A wire with eight sharp bends

A hard-walled strip of width 1 has mitred corners. Its centre line comes from infinity, turns 60° left at A, runs 1, turns 30° right at B, runs 3, turns 75° left at C, runs 1, turns 60° right at D, runs 1, turns 90° left at E, runs 2, turns 120° right at F, runs 1.5, turns 45° left at G, runs 1.5, turns 30° right at H, and goes on for ever. Bound the eigenvalues λₙ of −∇² below the continuum's edge π².

Bounds are rounded outwards (lower ones down, upper ones up). Gaps and binding energies come from the printed numbers.

A 60° sector of radius 2 fits into the outer corner at F, out to the inner corner. The first zero of J₃ is below 6.381, so λ₁ ≤ (6.381/2)² ≤ 10.18, too high to show binding.

Let the two leads start 1/4 beyond the first and last inner corners. Cut each lead off. A hard wall at the cut raises the levels. A Robin wall with the coefficient κ = √(t − ε), where t is that lead's threshold, can only lower any level that lies below the energy ε. With ε at the edge, finite elements (Lehmann–Goerisch from below, Ritz from above) bracket the count:

lead kept, in widths | Robin levels ≥ | hard levels ≤ | count | time
0 | 7.798, 9.019, 9.461, 9.992 | 7.803, 9.028, 10.05 | 2 to 3 | 0.6 s
1/2 | 7.799, 9.021, 9.559, 9.964 | 7.803, 9.026, 9.944 | 2 to 3 | 0.6 s
3/2 | 7.800, 9.023, 9.636, 9.931 | 7.802, 9.025, 9.783, 10.18 | 3 | 0.7 s

Putting ε at each level gives the lower bounds below, and trial tails that decay at the rate κ give the upper ones. Binding is the edge minus the upper bound.

n | κ | lower | upper | binding/edge | gap/binding
1 | 1.437 | 7.80085 | 7.80141 | 21.0% | 0.027%
2 | 0.9191 | 9.02395 | 9.02456 | 8.56% | 0.072%
3 | 0.4233 | 9.69016 | 9.69024 | 1.82% | 0.045%

So exactly three levels lie below the edge. By the same method, a lone bend has its lowest level in [9.8597, 9.8599] at 30°, [9.8208, 9.8210] at 45°, [9.7195, 9.7199] at 60°, [9.5159, 9.5166] at 75°, [9.1690, 9.1702] at 90° and [7.9131, 7.9186] at 120°. So by the upper bounds λ₁ binds 1.06 times as strongly as the sharpest bend alone. The table gives the trial probabilities (uncertified).

n | AB | BC | CD | DE | EF | FG | GH | both ends
1 | <0.1% | 0.2% | 0.8% | 4.0% | 49.9% | 42.7% | 2.4% | <0.1%
2 | 0.1% | 18.6% | 28.9% | 30.2% | 14.1% | 6.6% | 1.3% | 0.2%
3 | 28.3% | 20.3% | 0.2% | 1.5% | 1.3% | 0.3% | 0.3% | 47.8%